Quantum Max Cut on a graph with 7 vertices and 11 edges

On 7 qubits, hᵢⱼ = (1 − SWAPᵢⱼ)/2 projects on a singlet. Bound the top eigenvalue λ of Σ hᵢⱼ over the 11 edges 1–2, 1–6, 2–3, 2–5, 3–4, 3–7, 4–5, 4–6, 5–6, 5–7, 6–7.

Bounds are rounded outwards (lower ones down, upper ones up). Percentages come from the printed bounds, and the share of λ that the matching achieves is rounded down.

Any state's score bounds λ from below. A maximum cut, {1,2,4,7} | {3,5,6}, misses 1–2, 5–6, and scores 9/2 as a product state. Singlets on the matching 1–6, 3–7, 4–5 leave 1/4 on the other edges, and score 3 + 8/4 = 5.

From above, a star of d edges has Σh ≤ (d+1)/2, so the positive parts of 2⟨h⟩ − 1 form a fractional matching. Its dual, yᵢ + yⱼ ≥ 1 with y = 1/2 on every vertex, gives λ ≤ (11 + 3.5)/2 = 7.25.

Squares of Hermitian operators are nonnegative, and expand by h² = h and {hᵢⱼ, hᵢₖ} = (hᵢⱼ + hᵢₖ − hⱼₖ)/2. Images are under (4 7).
  (3 − 2(h₁₂ + h₁₆))² = 9 − 6(h₁₂ + h₁₆) − 2h₂₆, weight 15
  (2 − (h₁₂ + h₂₃ + h₂₅))² = 4 − 2(h₁₂ + h₂₃ + h₂₅) − 0.5(h₁₃ + h₁₅ + h₃₅), weight 53
  (9 − 3h₂₃ − 5(h₃₄ + h₃₇))² = 81 − 30h₂₃ − 45(h₃₄ + h₃₇) − 7.5(h₂₄ + h₂₇) − 12.5h₄₇, weight 3
  (2 − (h₃₄ + h₄₅ + h₄₆))² = 4 − 2(h₃₄ + h₄₅ + h₄₆) − 0.5(h₃₅ + h₃₆ + h₅₆), weight 31, 2 images
  (8 − 3(h₂₅ + h₅₆) − 4(h₄₅ + h₅₇))² = 64 − 22.5(h₂₅ + h₅₆) − 28(h₄₅ + h₅₇) − 6(h₂₄ + h₂₇ + h₄₆ + h₆₇) − 4.5h₂₆ − 8h₄₇, weight 4
  (6 − 3(h₁₆ + h₄₆ + h₆₇) − 2h₅₆)² = 36 − 15(h₁₆ + h₄₆ + h₆₇) − 11h₅₆ − 4.5(h₁₄ + h₁₇ + h₄₇) − 3(h₁₅ + h₄₅ + h₅₇), weight 7
The weighted sum is ≥ 0, with constant 15×9 + 53×4 + 3×81 + 2×31×4 + 4×64 + 7×36 = 1346. Dropping non-edges, each coefficient of −h should reach 196:
  1–2: 15×6 + 53×2 = 196
  1–6: 15×6 + 7×15 = 195, short by 1
  2–3: 53×2 + 3×30 = 196
  2–5: 53×2 + 4×22.5 = 196
  3–4, 3–7: 3×45 + 31×2 = 197
  4–5, 5–7: 31×2 + 4×28 + 7×3 = 195, short by 1 each
  4–6, 6–7: 31×2 + 4×6 + 7×15 = 191, short by 5 each
  5–6: 2×31×0.5 + 4×22.5 + 7×11 = 198
Since h ≤ 1, λ ≤ (1346 + 13)/196 < 6.9337.

Diagonalization certifies 6.24442 ≤ λ ≤ 6.24443. Measured from the lower end, the stars are 16% off and these squares 11%. At level k of a hierarchy, a semidefinite program finds the best sum of squares of degree-k polynomials in Paulis or swaps:
  Pauli level 1 (16 moments): λ ≤ 8.8256, 41% off
  swap level 1 (81 moments): λ ≤ 6.3911, 2.3% off
  Pauli level 2 (81 moments): λ ≤ 6.3178, 1.2% off
  swap level 2 (141 moments, 0.8 s): λ ≤ 6.24443, <0.001% off

Uncertified ⟨h⟩ at swap level 1 (in brackets, the top eigenstate), for one edge of each symmetry class: 0.60 (0.41) on 1–2, 0.69 (0.75) on 1–6, 0.55 (0.65) on 2–3, 0.71 (0.77) on 2–5, 0.68 (0.65) on 3–4, 0.56 (0.52) on 4–5, 0.54 (0.51) on 4–6, 0.29 (0.32) on 5–6. The relaxation puts 7.716 on the 21 pairs within {1…7}, where a total spin ≥ 1/2 allows (7 − 1)(7 + 3)/8 = 7.5. That constraint alone gives 6.2731, closing 80% of the gap.

Total spin 7/2 scores 0. For each lower total spin S, the top eigenvalue, and its bound from swap level 1 with ⟨hS²⟩ = S(S+1)⟨h⟩ imposed:
  S = 5/2, irrep [6,1], dimension 7 − 1 = 6: x/2 ≈ 2.907, where x³ − 11x² + 36x − 34 = 0; bound 2.907
  S = 3/2, irrep [5,2], dimension 21 − 7 = 14: 4.940; bound 5.005
  S = 1/2, irrep [4,3], dimension 35 − 21 = 14: 6.244; bound 6.271
Only S = 1/2 has a bound reaching λ.

By the printed squares alone, the matching achieves 5/6.9337 ≥ 72.1% of λ. With an integral matching the star formula would read (11 + 3)/2 = 7, and the squares prove that too.